Rydberg blockade on a king's graph with vacancies (49 atoms), at detuning Δ = −1

49 atoms sit on a square grid of spacing 1 (dots are empty):
  1  2  .  3  4  5  6  7
  8  9 10  . 11 12 13 14
 15 16 17 18 19  .  . 20
 21  . 22 23 24 25  . 26
 27 28 29 30  .  . 31 32
 33  . 34  .  . 35 36 37
  . 38 39 40  . 41 42 43
 44 45  . 46 47 48 49  .
A radius of 1.6 blockades 117 pairs. No such pair may be doubly excited. In units of half the Rabi frequency, H = −Σ σˣᵢ − Δk on the allowed configurations, where k counts excited atoms and Δ = −1. Bound the lowest energy E₀.

Bounds, including those on Hψ/ψ, ⟨k⟩ and the cliques' levels, are rounded outwards (lower ones down, upper ones up). Widths come from the printed bounds.

Keeping the blockade only inside the cliques {1,2,8,9}, {3,10}, {4,5,11,12}, {6,7,13,14}, {15,16,21}, {17,18,22,23}, {19,24,25}, {20,26}, {27,28,33}, {29,30,34}, {31,32,36,37}, {35}, {38,44,45}, {39,40,46}, {41,47,48}, {42,43,49} enlarges the space, which can only lower the energy. Each clique is then a superatom whose drive grows as √size, with lowest level −(−1 + √(1 + 4×4))/2 > −1.562, −(−1 + √(1 + 4×3))/2 > −1.303, −(−1 + √(1 + 4×2))/2 = −1 and −(−1 + √(1 + 4×1))/2 > −0.619, so E₀ ≥ −5×1.562 − 8×1.303 − 2×1 − 0.619 = −20.853. Keeping it inside the larger parts {1…24} and {25…49}, with 8752 and 25,578 states, certified diagonalization gives E₀ ≥ −8.725 − 9.620 = −18.345.

Off-diagonal elements are ≤ 0, so E₀ ≥ min Hψ/ψ for any ψ > 0 (Barta). The N(k) configurations with k excitations leave at most F(k) atoms free to be excited. Take ψ = 0.44ᵏ. Then Hψ/ψ (last column) is lowest for an excited set that leaves the most free:
k | N | F | −k/0.44 + k − 0.44F ≥
0 | 1 | 49 | −21.56
1 | 49 | 46 | −21.52
2 | 1059 | 43 | −21.47
3 | 13,338 | 40 | −21.42
4 | 109,027 | 37 | −21.38
5 | 610,028 | 34 | −21.33
6 | 2,403,133 | 32 | −21.72
7 | 6,758,883 | 29 | −21.67
8 | 13,633,137 | 26 | −21.63
9 | 19,668,699 | 23 | −21.58
10 | 20,113,645 | 20 | −21.53
11 | 14,349,013 | 17 | −21.48
12 | 6,961,739 | 14 | −21.44
13 | 2,204,519 | 11 | −21.39
14 | 424,675 | 8 | −21.34
15 | 43,459 | 4 | −20.86
16 | 1686 | 0 | −20.37
So this ψ gives E₀ ≥ −21.72. From above, ψ = 0.4ᵏ weights the rows by N×0.16ᵏ, mostly k = 1 (2.7%), k = 2 (9.3%), k = 3 (18.7%), k = 4 (24.5%), k = 5 (21.9%), k = 6 (13.8%), k = 7 (6.2%) and k = 8 (2.0%). The unrounded weights give ⟨k⟩ ≥ 4.323, so E₀ ≤ −(−1 + 2/0.4)⟨k⟩ ≤ −17.29.

Now let ψ be any function of k. Barta gives E₀ ≥ −21.55 if every ratio r(k) = ψ(k+1)/ψ(k) has F(k)r(k) ≤ 21.55 + k − k/r(k−1). Rounding each down:
  r(0) = 21.55/49 → 0.4397
  r(1) = (21.55 + 1 − 1/0.4397)/46 → 0.4407
  r(2) = (21.55 + 2 − 2/0.4407)/43 → 0.4421
  r(3) = (21.55 + 3 − 3/0.4421)/40 → 0.4441
  then 0.4471, 0.4519, 0.446, 0.4432, 0.4422, 0.4433, 0.4495, 0.4751, 0.5922, 1.1452, 2.9156, 7.8513
and finally 21.55 + 16 − 16/7.8513 ≈ 36 ≥ 0. This is a tridiagonal eigenproblem with squared off-diagonals (k+1)F(k) = 49, 92, 129, 160, 185, 204, 224, 232, 234, 230, 220, 204, 182, 154, 120, 64. Rayleigh's upper bound replaces F(k) by its mean (k+1)N(k+1)/N(k), giving 49, 86.4, 113, 131, 140, 142, 138, 129, 117, 102, 86.3, 69.9, 53.5, 37.8, 23.0, 9.93.

Barta's and Rayleigh's bounds, each optimized separately, with parameters counted after symmetry and widths relative to the 17.34 that driving provably gains:
  ψ(k), from the two tridiagonal eigenvalues (16 parameters): [−21.55, −17.34], 24%
The larger parts do better from below, and narrow that to [−18.345, −17.34], 5.8%.

Elsewhere ψ(k) gives [−10.55, −9.63] at Δ = −4, [−28.83, −22.10] at Δ = 0, [−49.88, −38.74] at Δ = 2 and [−323.17, −320.49] at Δ = 20. For large Δ the ends approach −16Δ − 64/Δ and −16Δ − 9.93/Δ.